Bounds on ground-state correlations in the Hubbard model on the simple cubic lattice at n = 1

Spin-½ electrons move on an infinite three-dimensional lattice. The bond vectors, in the lattice basis, are (1,0,0), (0,1,0), (0,0,1). Each site has six bonds.

  H = −Σ_bonds t T_ij + Σ_sites (U/2) q_i²,

with T_ij = Σ_σ (c†_iσ c_jσ + h.c.) and q_i = n_i − 1. Here t = 1 and U = 8. There is n = 1 electron per site, and e is the ground-state energy per site. What can be proved about ⟨q(000)²⟩ and ⟨S(000)·S(001)⟩, with S_i the spin at i, and about other local means, in any ground state averaged over the translations and point symmetries of H? Sites are named by position, so 100 is the site at (1,0,0).

Bounds and proved ranges are rounded outwards (lower ends down, upper ends up). Percentages and ratios come from the printed numbers.

Averaging also over spin rotations and the particle–hole symmetry changes none of the means bounded here. The state's expectation values (moments) have the given density, and obey four more kinds of constraint. Minimizing and maximizing a mean over all symmetric moments that do so is a semidefinite program, whose dual certifies the range.

Positivity: ⟨O†O⟩ ≥ 0 for every O on one bond, and for all linear combinations of the following. Operators are taken from windows: those of radius 0 and 1, counted in bonds, around the sites 000 001 010 011 100 101 110 111 hold 8 and 32 sites. The largest supplies c_i; b_i. That of radius 0 supplies S_i; {n_i, n_i²}; c_i c_i; c†_i c_j; c_i c_j; q_i c_j; S_i c_j; c†_i c_j c_j; S_i S_j; S_i c_l. Here a pair i, j is a bond; l is two bonds from i; b_iσ = (2n_i,−σ − 1)c_iσ. Adjoints and all spin components are included. Positivity is also imposed for all O on the sites 000 001 010 011. These involve 229 moments and give e ≥ −1.008.

Energy: a ground state lies below every trial state. Uncorrelated sites, filled at random so as to minimize just the on-site terms, have energy 0. A Hartree–Fock state in a doubled cell (local spins up to 0.43, hardly any net spin) gives e ≤ −0.669. Separate rods holding 2/3 of the bonds, in matrix-product states of bond dimension 50, give e ≤ −0.505. So the moments' energy is held below −0.669.

Stationarity: ⟨[H, O]⟩ = 0 for every number-conserving O. A search among O of low degree gave two independent equations with no new moments, raising the bound to −1.007. An example follows. We write P_ij = c†_i↑ c†_i↓ c_j↓ c_j↑ + h.c., X_ij = Σ_σ (c†_iσ c_jσ + h.c.)(n_i,−σ − ½), Y_ij = Σ_σ (c†_iσ c_jσ + h.c.)(n_i,−σ − n_j,−σ)², S_ij = ½ c†_i σ c_j + h.c. (σ being the Pauli matrices) and R_kij = c†_k↑ c†_k↓ (c_i↓ c_j↑ + c_j↓ c_i↑) + h.c.
O = Σ_σ (n_i,−σ − ½) c†_iσ c_jσ − h.c., with i = 200, j = 100, gives after merging equivalent terms
  −1 + 2⟨q(100)²⟩ − ⟨q(100) q(200)⟩ + 4⟨S(100)·S(200)⟩ + 2⟨P(100,200)⟩ + 4⟨Y(100,200)⟩ + 4⟨X(100,201)⟩ + ⟨X(000,200)⟩ − 2⟨q(200) T(100,201)⟩ + 8⟨S(200)·S(100,201)⟩ + 4⟨R(200,100,201)⟩ − 0.5⟨q(200) T(100,300)⟩ + 2⟨S(200)·S(100,300)⟩ + ⟨R(200,100,300)⟩ = 0.
Without stationarity, the moments found at the lowest and highest ⟨q(000)²⟩ make it −1.65 and 1.54.

Stability: the state is a ground state of H − μN for some chemical potential μ, so ⟨O†[H − μN, O]⟩ ≥ 0. This is imposed for linear combinations of one-site operators from the window of radius 0. Particle–hole symmetry allows μ = 0, so they may add or remove particles. For Hermitian O it is the sum rule ⟨[O, [H, O]]⟩ ≥ 0:
  O = q(000) gives 6⟨T(000,001)⟩ ≥ 0.

The table has the proved ranges as constraints are added, and then as some are weakened again.
constraints | ⟨q(000)²⟩ | ⟨S(000)·S(001)⟩ | seconds
single bonds and energy | 0.003 to 0.864 | −0.748 to 0.146 | <0.1
positivity and energy | 0.033 to 0.381 | −0.372 to 0.098 | 4
+ stationarity | 0.060 to 0.373 | −0.355 to 0.097 | 4
+ stability | 0.060 to 0.373 | −0.355 to 0.097 | 4
no energy ceiling | 0.000 to 0.443 | −0.374 to 0.250 | 4
no energy ceiling and no stability | 0.000 to 1.000 | −0.374 to 0.250 | 3
For ⟨q(000)²⟩, stationarity narrows the range by 10%. With no ceiling it is 1.4 times as wide, and there stability cuts 56% of the range. For ⟨S(000)·S(001)⟩, stationarity narrows the range by 3.8%. With no ceiling it is 1.4 times as wide.

With all constraints, the proved ranges are these, beside uncertified values.
mean | bonds apart | proved range | best trial state
⟨q(000)²⟩ | 0 | 0.060 to 0.373 | 0.137
⟨T(000,001)⟩ | 1 | 0.303 to 0.721 | 0.406
⟨S(000)·S(001)⟩ | 1 | −0.355 to 0.097 | −0.197
⟨S(000)·S(011)⟩ | 2 | −0.214 to 0.220 | 0.182
⟨q(000) q(001)⟩ | 1 | −0.137 to 0.087 | −0.021
⟨q(000) q(011)⟩ | 2 | −0.097 to 0.194 | −0.001
⟨P(000,001)⟩ | 1 | −0.051 to 0.102 | 0.021

The sign of the spin correlation is left open for ⟨S(000)·S(001)⟩ and ⟨S(000)·S(011)⟩. The energy itself is known to 51% of the 0.669 gained over the uncorrelated sites: −1.007 ≤ e ≤ −0.669.